Four spin-½ electrons on Haldane's sphere at 2l = 6 with V₀ and V₁ repulsion, total spin 0

N = 4 spin-½ electrons share the 7 orbitals of one Landau level on a sphere, a finite shell with l = 3. That is one flux quantum below the value 2l = (5/2) N − 3 of Halperin's singlet ν = 2/5 state. With n_m the number of pairs of angular momentum 2l − m (spin triplets for odd m, singlets otherwise), and Haldane's pseudopotentials V_m as coefficients,
H = n₀ + n₁.
Bound the lowest energy E with total spin S = 0.

Bounds are rounded outwards (lower ones down, upper ones up). Gaps come from the printed numbers.

The 7 numbers n_m ≥ 0 sum to 6, of which S(S + 1)/2 + 3N(N − 2)/8 = 3 are triplets. Spread evenly over the pair states they give 2.964, the mean energy of all 196 states with S = S_z = 0. The best S = 0 vector in 47 occupation states (20 ms) gives E ≤ 0.832. Gaps to the upper bound are given as shares of the 2.132 gained below that mean.

Minimizing ⟨H⟩ over mean n_m, under conditions that every state obeys, bounds E from below. The rank-k density multipole has the square G_k = 4 + 2 Σ R_k(m) n_m ≥ 0, where the 6j symbol in R_k(m) = 7(−1)^m{3 3 6−m; 3 3 k} makes it a polynomial in x = (6 − m)(7 − m)/24 − 1: R₁ = x, R₂ = (24 x² + x − 8)/15. The spin density gives G′_k = 12 + 2 (Σ_triplet − 3 Σ_singlet) R_k n_m ≥ 0.
The G_k with k ≤ 1 leave the bound at the trivial 0. So does the full linear program (1 ms), which leaves a gap of 39%.

For cubic O, O†O + OO† has no three-body part, so it constrains the n_m too. Its positivity for O = a†a†a† (T1: 13 blocks up to 2×2, 20 ms) leaves the bound as it is. Adding O = a†a†a (T2: 19 blocks up to 7×7, 50 ms) gives 0.274 (gap 26%). In all, 0.274 ≤ E ≤ 0.832, with the lower bound from the run with T2, whose own certificate isn't printed.

The mean n_m at each optimum, and the structure factor from all the unrounded n_m (uncertified):
m | x | spread evenly | linear program | + T1, T2 | best trial
0 | 0.75 | 1.39 | 0 | 0.27 | 0.62
1 | 0.25 | 1.57 | 0 | 0.00 | 0.21
2 | −0.17 | 0.96 | 3.00 | 2.50 | 2.18
3 | −0.50 | 1.00 | 3.00 | 2.71 | 1.92
4 | −0.75 | 0.54 | 0 | 0.22 | 0.20
5 | −0.92 | 0.43 | 0 | 0.29 | 0.87
6 | −1.00 | 0.11 | 0 | 0.00 | 0.0002
G_k/4 for k = 1, …, 6, linear program: 0, 0, 2.00, 1.48, 0.64, 0.82.
+ T1, T2: 0.00, 0.35, 1.85, 1.36, 0.73, 0.77.
Best trial: 0.12, 0.74, 1.46, 1.38, 0.95, 0.60.

The same conditions, spin by spin:
S | E ≥ | E ≤
0 | 0.274 | 0.832
1 | 0.481 | 1.116
2 | 1.571 | 1.572
The ground state must have S = 0 or 1. A Zeeman term −B S_z forces S = 2 when B > 1.091, and can't when 0 ≤ B < 0.455.